CO₃²⁹⁺ as an irregular cluster: a lower bound from the local energy, built term by term

An electron moves around these fixed nuclei, with positions (x, y, z) in bohr:
  1: charge 6 at (−0.25, −0.08, 0.02)
  2: charge 8 at (0.01, −0.18, −0.02)
  3: charge 8 at (−0.16, 0.17, −0.01)
  4: charge 8 at (0.24, 0.05, 0.01)
E is the ground-state energy. In atomic units, without the constant repulsion between the nuclei, H = −∇²/2 + V, where V is the sum over the nuclei of −(charge)/(distance from the nucleus). Write Δ for ∇².
A variational calculation with many Gaussians gives E ≈ −107.37 (computed). The task is to prove a lower bound without a basis set.

Terms that are alike share a coefficient, and are written as sums:
  Σ is over all the nuclei
  Σ_A is over nucleus 1
  Σ_B is over nucleus 2
  Σ_C is over nucleus 3
  Σ_D is over nucleus 4
  Σ_K is over the pair (1, 3), 0.27 apart
  Σ_L is over the pair (1, 2), 0.28 apart
  Σ_M is over the pair (2, 4), 0.33 apart
  Σ_N is over the pair (2, 3), 0.39 apart
  Σ_O is over the pair (3, 4), 0.42 apart
  Σ_T is over the triple (1, 2, 3)
Inside a sum, a, b and d are the electron's distances from the first, second and third nucleus. So |∇a| = 1 and Δa = 2/a, and c = ∇a·∇b is the cosine of the angle between the directions to the two nuclei. Also r² = x² + y² + z².

The local energy of φ = exp(−S) is
  W = Hφ/φ = V + ΔS/2 − |∇S|²/2.
For any state ψ, integration by parts gives ⟨ψ|H − W|ψ⟩ = ∫|∇ψ − ψ∇φ/φ|²/2 ≥ 0, so E ≥ inf W (Barta's inequality). Here S must be finite inside the region. It may have cusps, but no kink across a surface, which would add a delta function to W. W is concave in the coefficients of S, so optimizing them is a convex problem with one constraint for each configuration, and only a few constraints are active. Adding a multiple of f to S changes W at the rate Δf/2 − ∇S·∇f. It can raise the best bound by at most its coefficient times the sum of these rates, weighted by the active constraints' Lagrange multipliers. Limits are for ε → 0⁺. Where W diverges, the constraint is that its leading coefficient is not negative, and the rates are those of that coefficient. The rates use the printed coefficients. Multipliers and optimized values are only computed. The multipliers add up to 1, apart from those where W diverges, and negligible ones are left out. “Proved” means that W ≥ the bound was verified for all configurations by interval arithmetic on boxes, with 1/r as a coordinate far away, and with each pole bounded through its coefficient. Proved bounds are rounded down, and the gaps and their percentages come from the bounds and E as printed.

Start with S = α Σ_A(a) + β Σ_B(a) + γ Σ_C(a) + δ Σ_D(a), a product of orbitals on all the nuclei. W's poles at the nuclei must not be negative, so α ≥ 6, β ≥ 8, γ ≥ 8 and δ ≥ 8. But far away all the ∇a are parallel, so |∇S|² tends to at least 900, and the best bound is only −450. S needs each cusp only near its own nucleus.

Each new term comes from a scan of simple ones, with additive constants sized from the variational calculation. Every candidate in turn is added, with all the coefficients roughly optimized, and one is picked by how close its bound comes to the computed E, with a penalty for a long formula. The other candidates shown are sampled afterwards, favouring those that gain, but leaving out any that beat it or nearly tie. Pairs of the candidates shown are tried too, though some may be skipped. A pair is kept only if it looks clearly better than those tried that include the term picked and have no tiny coefficient. The search also tries dropping a term that it added earlier, or changing any additive constant in it. These tries are reported only when they are adopted.

Round 1. About 410 candidates are tried for a term ηf, including these:
  f = Σ_L(ln(0.1 + ab)), Δf = Σ_L(2a/(b(0.1 + ab)) + 2b/(a(0.1 + ab)) + 2c/(0.1 + ab) − a²/(0.1 + ab)² − b²/(0.1 + ab)² − 2abc/(0.1 + ab)²).
  f = z/(0.01 + r²), Δf = 8r²z/(0.01 + r²)³ − 10z/(0.01 + r²)².
  f = y²/(0.03 + r²), Δf = 2/(0.03 + r²) − 14y²/(0.03 + r²)² + 8r²y²/(0.03 + r²)³.
  f = Σ_K(b/(0.2 + a)), Δf = Σ_K(2/(b(0.2 + a)) − 2b/(a(0.2 + a)²) − 2c/(0.2 + a)² + 2b/(0.2 + a)³).
  f = xyz/(0.1 + r²)³, Δf = 48r²xyz/(0.1 + r²)⁵ − 54xyz/(0.1 + r²)⁴.
  f = ln(Σ_A(exp(−6a)) + 1.5 Σ_B(exp(−6a)) + Σ_C(exp(−6a)) + Σ_D(exp(−6a))).
  f = Σ_L(ln(a + b)), Δf = Σ_L(2/(a(a + b)) + 2/(b(a + b)) − 2(1 + c)/(a + b)²).
With all the coefficients optimized again:
  f | best η | bound
  Σ_L(ln(0.1 + ab)) | 3.4 | −266
  z/(0.01 + r²) | no gain (meaning under about 1% of what is left to gain)
  y²/(0.03 + r²) | no gain
  Σ_K(b/(0.2 + a)) | −2.7 | −310
  xyz/(0.1 + r²)³ | no gain
  ln(Σ_A(exp(−6a)) + 1.5 Σ_B(exp(−6a)) + Σ_C(exp(−6a)) + Σ_D(exp(−6a))) | −1.7 | −111
  Σ_L(ln(a + b)) | 0.69 | −344
Keep ln(Σ_A(exp(−6a)) + 1.5 Σ_B(exp(−6a)) + Σ_C(exp(−6a)) + Σ_D(exp(−6a))), so that S = α Σ_A(a) + β Σ_B(a) + γ Σ_C(a) + δ Σ_D(a) + η ln(Σ_A(exp(−6a)) + 1.5 Σ_B(exp(−6a)) + Σ_C(exp(−6a)) + Σ_D(exp(−6a))).
With η = −1.74, δ = 0.3, γ = 1, β = 0.39 and α = −0.1, E ≥ −111.5 is proved, which leaves a gap of 4.1 to the computed E.

Round 2. About 380 candidates are tried for a term ζf, including these:
  f = Σ_N(a/(a + b)), Δf = Σ_N(2/(a(a + b)) − 2(2 + c)/(a + b)² − 2a/(b(a + b)²) + 4a(1 + c)/(a + b)³).
  f = ln(0.03 + r²), Δf = 6/(0.03 + r²) − 4r²/(0.03 + r²)².
  f = ln(0.1 + r²), Δf = 6/(0.1 + r²) − 4r²/(0.1 + r²)².
  f = √(0.1 + r²), Δf = 3/√(0.1 + r²) − r²/((0.1 + r²)√(0.1 + r²)).
  f = ln(Σ(1/(0.1 + a²))), for which, with m for the sum, ∇m = Σ((−2a/(0.1 + a²)²)∇a), Δm = Σ(8a²/(0.1 + a²)³ − 6/(0.1 + a²)²) and Δf = Δm/m − |∇m|²/m².
  f = √(0.01 + r²), Δf = 3/√(0.01 + r²) − r²/((0.01 + r²)√(0.01 + r²)).
  f = z²/(0.03 + r²)², Δf = 2/(0.03 + r²)² − 28z²/(0.03 + r²)³ + 24r²z²/(0.03 + r²)⁴.
With all the coefficients optimized again:
  f | best ζ | bound
  Σ_N(a/(a + b)) | −0.15 | −111.3
  ln(0.03 + r²) | 0.028 | −111.3
  ln(0.1 + r²) | 0.19 | −111.1
  √(0.1 + r²) | 3.2 | −110.5
  ln(Σ(1/(0.1 + a²))) | no gain
  √(0.01 + r²) | 0.40 | −111.2
  z²/(0.03 + r²)² | −0.00062 | −111.1
Keep √(0.1 + r²), so that S = α Σ_A(a) + β Σ_B(a) + γ Σ_C(a) + δ Σ_D(a) + η ln(Σ_A(exp(−6a)) + 1.5 Σ_B(exp(−6a)) + Σ_C(exp(−6a)) + Σ_D(exp(−6a))) + ζ√(0.1 + r²).
With ζ = 3, η = −1.97, δ = −0.8, γ = 0.1, β = −0.7 and α = −0.5, E ≥ −110.6 is proved, which leaves a gap of 3.2.
At the optimum, the active constraints are:
  (1) (−0.17, 0.083, −0.104), 0.13 from nucleus 3: multiplier 0.59
  (2) (−0.02, −0.28, 0.02), 0.11 from nucleus 2: multiplier 0.17
  (3) (−0.1, 0.02, 0.07), 0.18 from nucleus 3: multiplier 0.13
  (4) (0.11, −0.23, 0.03), 0.12 from nucleus 2: multiplier 0.08
  (5) (0.254, 0.037, 0.01), 0.019 from nucleus 4: multiplier 0.03

Round 3. About 370 candidates are tried for a term κf, including these:
  f = ln(Σ(1/(0.3 + a))), for which, with m for the sum, ∇m = Σ((−1/(0.3 + a)²)∇a), Δm = Σ(2/(0.3 + a)³ − 2/(a(0.3 + a)²)) and Δf = Δm/m − |∇m|²/m².
  f = Σ_K(1/(a² + b²)), Δf = Σ_K(−12/(a² + b²)² + 8a²/(a² + b²)³ + 8b²/(a² + b²)³ + 16abc/(a² + b²)³).
  f = z/(0.1 + r²)², Δf = 24r²z/(0.1 + r²)⁴ − 20z/(0.1 + r²)³.
  f = ln(0.03 Σ_A(exp(−8a)) + Σ_B(exp(−8a)) + Σ_C(exp(−8a)) + Σ_D(exp(−8a))).
  f = x²/(0.03 + r²), Δf = 2/(0.03 + r²) − 14x²/(0.03 + r²)² + 8r²x²/(0.03 + r²)³.
  f = ln(0.2 Σ_A(exp(−4a)) + Σ_B(exp(−4a)) + Σ_C(exp(−4a)) + Σ_D(exp(−4a))).
  f = Σ_M((a − b)⁴), Δf = Σ_M(8(a − b)³/a − 8(a − b)³/b + 24(1 − c)(a − b)²).
The rates are left out, because not all their weighted sums are reliable.
With all the coefficients optimized again:
  f | best κ | bound
  ln(Σ(1/(0.3 + a))) | 0.42 | −110.4
  Σ_K(1/(a² + b²)) | no gain
  z/(0.1 + r²)² | no gain
  ln(0.03 Σ_A(exp(−8a)) + Σ_B(exp(−8a)) + Σ_C(exp(−8a)) + Σ_D(exp(−8a))) | −0.12 | −110.2
  x²/(0.03 + r²) | −0.019 | −110.4
  ln(0.2 Σ_A(exp(−4a)) + Σ_B(exp(−4a)) + Σ_C(exp(−4a)) + Σ_D(exp(−4a))) | −1.1 | −109.6
  Σ_M((a − b)⁴) | no gain
Keep ln(0.2 Σ_A(exp(−4a)) + Σ_B(exp(−4a)) + Σ_C(exp(−4a)) + Σ_D(exp(−4a))), so that S = α Σ_A(a) + β Σ_B(a) + γ Σ_C(a) + δ Σ_D(a) + η ln(Σ_A(exp(−6a)) + 1.5 Σ_B(exp(−6a)) + Σ_C(exp(−6a)) + Σ_D(exp(−6a))) + ζ√(0.1 + r²) + κ ln(0.2 Σ_A(exp(−4a)) + Σ_B(exp(−4a)) + Σ_C(exp(−4a)) + Σ_D(exp(−4a))).
With κ = −1, ζ = 4, η = −1.51, δ = −1.45, γ = −0.85, β = −1.3 and α = −0.35, E ≥ −109.7 is proved, which leaves a gap of 2.3.
At the optimum, the active constraints are:
  (1) (−0.14, 0, −0.08), 0.17 from nucleus 1: multiplier 0.47
  (2) (0.11, −0.21, −0.02), 0.10 from nucleus 2: multiplier 0.22
  (3) (−0.17, 0.13, −0.11), 0.11 from nucleus 3: multiplier 0.19
  (4) (−0.33, −0.13, 0.02), 0.094 from nucleus 1: multiplier 0.12
  (5) (0.24 + ε, 0.05, 0.01), on nucleus 4: εW → δ − 4.48η − 2.69κ − 8 (to three digits), multiplier 0.84

Round 4. About 360 candidates are tried for a term νf, including these:
  f = Σ_O(ln(0.1 + (a − b)²)), Δf = Σ_O(4(a − b)/(a(0.1 + (a − b)²)) − 4(a − b)/(b(0.1 + (a − b)²)) + 4(1 − c)/(0.1 + (a − b)²) + 8(a − b)²(c − 1)/(0.1 + (a − b)²)²).
  f = Σ_N((a − b)⁴), Δf = Σ_N(8(a − b)³/a − 8(a − b)³/b + 24(1 − c)(a − b)²).
  f = Σ_C(a²/(0.2 + a)), Δf = Σ_C(6/(0.2 + a) − 6a/(0.2 + a)² + 2a²/(0.2 + a)³).
  f = Σ_D(ln(0.1 + a²)), Δf = Σ_D(6/(0.1 + a²) − 4a²/(0.1 + a²)²).
With all the coefficients optimized again:
  f | rates at (1), (2), (3), (4), (5) | weighted sum | best ν | bound
  Σ_O(ln(0.1 + (a − b)²)) | −5.5, −21, −13, −7.9, −3.0 | −13 | −0.054 | −109.05
  Σ_N((a − b)⁴) | 0.063, −1.0, 0.61, 0.00000016, 0 | −0.074 | no gain
  Σ_C(a²/(0.2 + a)) | 3.7, −6.4, 2.5, −5.6, 0 | 0.13 | 0.24 | −109.53
  Σ_D(ln(0.1 + a²)) | 0.68, 7.5, −7.6, −26, 0 | −2.6 | −0.069 | −109.45
Keep Σ_O(ln(0.1 + (a − b)²)), so that S = α Σ_A(a) + β Σ_B(a) + γ Σ_C(a) + δ Σ_D(a) + η ln(Σ_A(exp(−6a)) + 1.5 Σ_B(exp(−6a)) + Σ_C(exp(−6a)) + Σ_D(exp(−6a))) + ζ√(0.1 + r²) + κ ln(0.2 Σ_A(exp(−4a)) + Σ_B(exp(−4a)) + Σ_C(exp(−4a)) + Σ_D(exp(−4a))) + ν Σ_O(ln(0.1 + (a − b)²)).
With ν = −0.05, κ = −0.95, ζ = 5.4, η = −1.59, δ = −1.8, γ = −1.27, β = −1.73 and α = −0.46, E ≥ −109.12 is proved, which leaves a gap of 1.8.
At the optimum, the active constraints are:
  (1) (−0.104, 0.012, −0.025), 0.17 from nucleus 3: multiplier 0.34
  (2) (−0.34, −0.17, 0.01), 0.13 from nucleus 1: multiplier 0.24
  (3) (−0.01, 0.02, −0.02), 0.20 from nucleus 2: multiplier 0.18
  (4) (0.018, −0.276, −0.042), 0.099 from nucleus 2: multiplier 0.17
  (5) (−0.17, 0.15, −0.1), 0.093 from nucleus 3: multiplier 0.07
  (6) (0.24 + ε, 0.05, 0.01), on nucleus 4: εW → δ − 4.48η − 2.69κ − 3.04ν − 8 (to three digits), multiplier 1.3

Round 5. About 360 candidates are tried for a term τf, including these:
  f = Σ_M(1/(a² + b²)), Δf = Σ_M(−12/(a² + b²)² + 8a²/(a² + b²)³ + 8b²/(a² + b²)³ + 16abc/(a² + b²)³).
  f = Σ_T(abd/(a + b + d)³).
  f = Σ_T(abd/(a + b + d)²).
  f = Σ_L(1/(0.03 + ab)), Δf = Σ_L(−2a/(b(0.03 + ab)²) − 2b/(a(0.03 + ab)²) − 2c/(0.03 + ab)² + 2a²/(0.03 + ab)³ + 2b²/(0.03 + ab)³ + 4abc/(0.03 + ab)³).
With all the coefficients optimized again:
  f | rates at (1), (2), (3), (4), (5), (6) | weighted sum | best τ | bound
  Σ_M(1/(a² + b²)) | −18, 83, −180, 300, 73, 0 | 38 | no gain
  Σ_T(abd/(a + b + d)³) | −1.3, −0.64, −0.70, −0.52, −0.22, 0 | −0.83 | −0.89 | −108.62
  Σ_T(abd/(a + b + d)²) | −0.20, −0.81, −0.15, −0.51, −0.050, 0 | −0.38 | −1.9 | −108.59
  Σ_L(1/(0.03 + ab)) | −120, 720, 57, 730, 170, 0 | 280 | 0.00083 | −108.89
Keep Σ_T(abd/(a + b + d)²), so that S = α Σ_A(a) + β Σ_B(a) + γ Σ_C(a) + δ Σ_D(a) + η ln(Σ_A(exp(−6a)) + 1.5 Σ_B(exp(−6a)) + Σ_C(exp(−6a)) + Σ_D(exp(−6a))) + ζ√(0.1 + r²) + κ ln(0.2 Σ_A(exp(−4a)) + Σ_B(exp(−4a)) + Σ_C(exp(−4a)) + Σ_D(exp(−4a))) + ν Σ_O(ln(0.1 + (a − b)²)) + τ Σ_T(abd/(a + b + d)²).
With τ = −2, ν = −0.04, κ = −0.84, ζ = 5.3, η = −1.69, δ = −1.93, γ = −1, β = −1.5 and α = −0.75, E ≥ −108.64 is proved, which leaves a gap of 1.3.

In all, S = −0.75 Σ_A(a) − 1.5 Σ_B(a) − Σ_C(a) − 1.93 Σ_D(a) − 1.69 ln(Σ_A(exp(−6a)) + 1.5 Σ_B(exp(−6a)) + Σ_C(exp(−6a)) + Σ_D(exp(−6a))) + 5.3√(0.1 + r²) − 0.84 ln(0.2 Σ_A(exp(−4a)) + Σ_B(exp(−4a)) + Σ_C(exp(−4a)) + Σ_D(exp(−4a))) − 0.04 Σ_O(ln(0.1 + (a − b)²)) − 2 Σ_T(abd/(a + b + d)²)
gives E ≥ −108.64. The gap is 1.2% of the binding energy, −E.